Choosing moments to bound the energy of a C₁₁H₁₁ cation with one square in the Hubbard model

The neutral parent is C₁₁H₁₁, with the SMILES [CH2]C(=C)C(=CC=C)C1=CC=C1. Its 11 carbons, numbered in that order, have one π orbital each, and the 11 bonds are 1–2–3, 4–5–6–7, 8–9–10–11, 2–4, 4–8 and 8–11. The Hamiltonian is H = −t Σ hᵢⱼ + U Σ nᵢ↑nᵢ↓, where hᵢⱼ = Σσ (c†ᵢσ cⱼσ + h.c.) hops along a bond. Here t = 1 and U = 4, so energies are in units of t.

E₀ is the lowest energy of this finite lattice model with 10 π electrons. Which of nine families of constraints raise a lower bound on it most cheaply?

Bounds are rounded outwards (lower ones down, upper ones up), and in the table of candidates, shares between 1.5% and 2% are rounded down. Unless stated otherwise, gaps and percentages come from the printed numbers.

The Hückel levels are ±2.315, ±1.780, ±1.414, ±0.686 and 0 (three times), so 10 free electrons leave an open shell, with two in the three orbitals at 0, at a total of −12.39. With the interaction, the best determinant found, which breaks spin symmetry with |n↑ − n↓| up to 0.87, gives E₀ ≤ −5.841, and a Lanczos vector of spin 1 over 213,444 determinants gives E₀ ≤ −6.992. Their difference, 1.151, serves as the correlation energy.

A ground state makes the matrix ⟨A†B⟩ positive semidefinite for A, B in any list of operators, and has ⟨A†(Σnᵢ − 10)⟩ = 0, so the least ⟨H⟩ under these conditions is a lower bound. The first list has 1, cᵢσ, nᵢ, nᵢ↑nᵢ↓, cᵢ↑cᵢ↓, the spins Sᵢ and their adjoints. Averaging over spin rotations and the four permutations of the atoms that preserve H leaves 282 unknown moments, and the bound is −12.392, which up to rounding is no better than dropping the interaction. No state has the optimal moments found. They make atom 2 empty, single and double with probabilities p₀ = 0.0002, p₁ = 0.9998 and p₂ = 0.0000, for which Cauchy–Schwarz limits √(⟨h₁₂⟩² + ⟨h₂₃⟩² + ⟨h₂₄⟩²) to √(8p₁)(√p₀ + √p₂) = 0.04, yet they have √(1.316² + 1.316² + 0.721²) = 2.00.

At atom 2 the equations of motion are
  [c₂↑, H] = −c₁↑ − c₃↑ − c₄↑ + 4n₂↓c₂↑,
  [n₂↓c₂↑, H] = 4n₂↓c₂↑ − (n₂↓c₁↑ − S⁻₂c₁↓ + c†₁↓c₂↑c₂↓) − (n₂↓c₃↑ − S⁻₂c₃↓ + c†₃↓c₂↑c₂↓) − (n₂↓c₄↑ − S⁻₂c₄↓ + c†₄↓c₂↑c₂↓).
They suggest some of these nine candidates, each taken together with adjoints, spin-rotated images and i ↔ j:
- Hubbard operators: nᵢ↓cᵢ↑ on the 11 atoms
- hops: Σσ c†ᵢσ cⱼσ on the 11 bonds
- spin-flip hops: c†ᵢ↑cⱼ↓ on the 11 bonds
- spin-dressed electrons: Sᶻᵢcⱼ↑ + S⁻ᵢcⱼ↓ on the 11 bonds
- pair-dressed holes: c†ⱼ↓cᵢ↑cᵢ↓ on the 11 bonds
- electron triples: cᵢ↑cᵢ↓cⱼ↑ on the 11 bonds
- spin-dressed Hubbard operators: Sᶻᵢ(nⱼ↓ − ½)cⱼ↑ + S⁻ᵢ(nⱼ↑ − ½)cⱼ↓ on the 11 bonds
- distant spin dressings: Sᶻᵢcₖ↑ + S⁻ᵢcₖ↓ on the 12 pairs i, k two bonds apart
- three-site operators: the spin-½ parts of c†cc, one factor per atom, on the 14 connected triples

Each round tries every candidate left. The table gives the share of the remaining gap that it closes, and in brackets the moments that it adds. Of those that close at least 2% and a third of the round's largest share, the best per added moment is kept. A row ends when its family is kept, and too large means over 3500 moments. We stop after six rounds. Figures for sets whose bounds aren't printed use unrounded values.

candidate | round 1 | round 2 | round 3 | round 4 | round 5 | round 6
Hubbard operators | 74% (112)
hops | 28% (198) | 0% (182) | 0.4% (182) | 1% (163) | 5% (163)
spin-flip hops | 1% (139) | 0% (123) | 7% (104) | 0% (88) | 0% (88) | 1.7% (65)
spin-dressed electrons | 0% (259) | 49% (353)
pair-dressed holes | 40% (243) | 3% (345) | 10% (518) | 8% (692) | 4% (879) | 10% (857)
electron triples | 0% (171) | 0% (155) | <0.1% (144) | <0.1% (144) | 0.1% (144) | 7% (133)
spin-dressed Hubbard operators | 0% (297) | 5% (353) | 24% (483) | 33% (703)
distant spin dressings | 0% (303) | 46% (395) | 45% (609)
three-site operators | 0% (1619) | 9% (2018) | 40% (2654) | too large | too large | too large

round | added | moments | largest block | seconds for the kept set | E₀ ≥ | gap/correlation energy
1 | Hubbard operators | 394 | 18 | 0.2 | −8.410 | 123%
2 | spin-dressed electrons | 747 | 34 | 0.6 | −7.709 | 62%
3 | distant spin dressings | 1356 | 52 | 2.4 | −7.388 | 34%
4 | spin-dressed Hubbard operators | 2059 | 68 | 6.2 | −7.257 | 23%
5 | hops | 2222 | 68 | 7.5 | −7.243 | 22%
6 | electron triples | 2355 | 68 | 8.0 | −7.225 | 20%

The spin-dressed electrons work together with the Hubbard operators: they raise the bound by under 0.001 in round 1, but by 0.701 in round 2. Once the Hubbard operators are in, the gain from pair-dressed holes falls from 2.181 to 0.039. Leaving one family out of the final set multiplies its gap by 3.8 (Hubbard operators), 2.4 (spin-dressed electrons), 2.1 (distant spin dressings), 1.64 (spin-dressed Hubbard operators), 1.14 (hops) and 1.08 (electron triples).

Here are some uncertified moments of the optima found, beside the symmetry-averaged trial state's. Spin correlations are left out where the energy needn't fix them yet.

moment | round 1 | round 2 | round 6 | trial state
⟨n₁⟩ | 0.951 | 0.939 | 0.933 | 0.969
⟨n₂⟩ | 0.898 | 0.904 | 0.912 | 0.951
⟨n₄⟩ | 0.891 | 0.889 | 0.844 | 0.827
⟨n₅⟩ | 0.905 | 0.890 | 0.851 | 0.814
⟨n₆⟩ | 0.907 | 0.925 | 0.915 | 0.905
⟨n₇⟩ | 0.946 | 0.948 | 0.925 | 0.907
⟨n₈⟩ | 0.875 | 0.871 | 0.876 | 0.828
⟨n₁↑n₁↓⟩ | 0.031 | 0.040 | 0.042 | 0.048
⟨n₂↑n₂↓⟩ | 0.094 | 0.090 | 0.102 | 0.109
⟨n₄↑n₄↓⟩ | 0.066 | 0.085 | 0.085 | 0.088
⟨n₅↑n₅↓⟩ | 0.054 | 0.064 | 0.065 | 0.063
⟨n₆↑n₆↓⟩ | 0.078 | 0.081 | 0.085 | 0.085
⟨n₇↑n₇↓⟩ | 0.043 | 0.051 | 0.050 | 0.050
⟨n₈↑n₈↓⟩ | 0.055 | 0.067 | 0.076 | 0.073
⟨h₁₂⟩ | 1.083 | 1.031 | 0.996 | 0.983
⟨h₂₄⟩ | 0.779 | 0.775 | 0.771 | 0.712
⟨h₄₅⟩ | 0.986 | 1.001 | 1.026 | 1.035
⟨h₄₈⟩ | 0.895 | 0.934 | 0.926 | 0.938
⟨h₅₆⟩ | 1.031 | 1.000 | 0.977 | 0.941
⟨h₆₇⟩ | 1.245 | 1.206 | 1.189 | 1.225
⟨h₈₉⟩ | 0.827 | 0.781 | 0.771 | 0.746
⟨S₁·S₂⟩ | – | −0.329 | −0.294 | −0.318
⟨S₂·S₄⟩ | – | −0.167 | −0.110 | −0.098
⟨S₄·S₅⟩ | – | −0.271 | −0.210 | −0.202
⟨S₄·S₈⟩ | – | −0.240 | −0.178 | −0.159
⟨S₅·S₆⟩ | – | −0.289 | −0.232 | −0.197
⟨S₆·S₇⟩ | – | −0.446 | −0.413 | −0.425

With the multipliers checked in interval arithmetic, the families kept give −7.225 ≤ E₀ ≤ −6.992. For other values of U, here is the bracket with the first list and Hubbard operators, and the share of it that one more family closes. Families that would need 1800 moments or more in the original model are left out.

U | 1 | 2 | 8 | 16
E₀ ≤ | −10.524 | −9.032 | −5.053 | −3.725
E₀ ≥ | −10.978 | −9.890 | −6.858 | −5.669
hops | 0% | 0% | 0% | 0%
spin-flip hops | 0% | 0% | 0% | 0%
spin-dressed electrons | 56% | 52% | 51% | 54%
pair-dressed holes | 6% | 4% | 2% | 2%
electron triples | 0% | 0% | 0% | 0%
spin-dressed Hubbard operators | 4% | 4% | 13% | 27%
distant spin dressings | 64% | 57% | 38% | 33%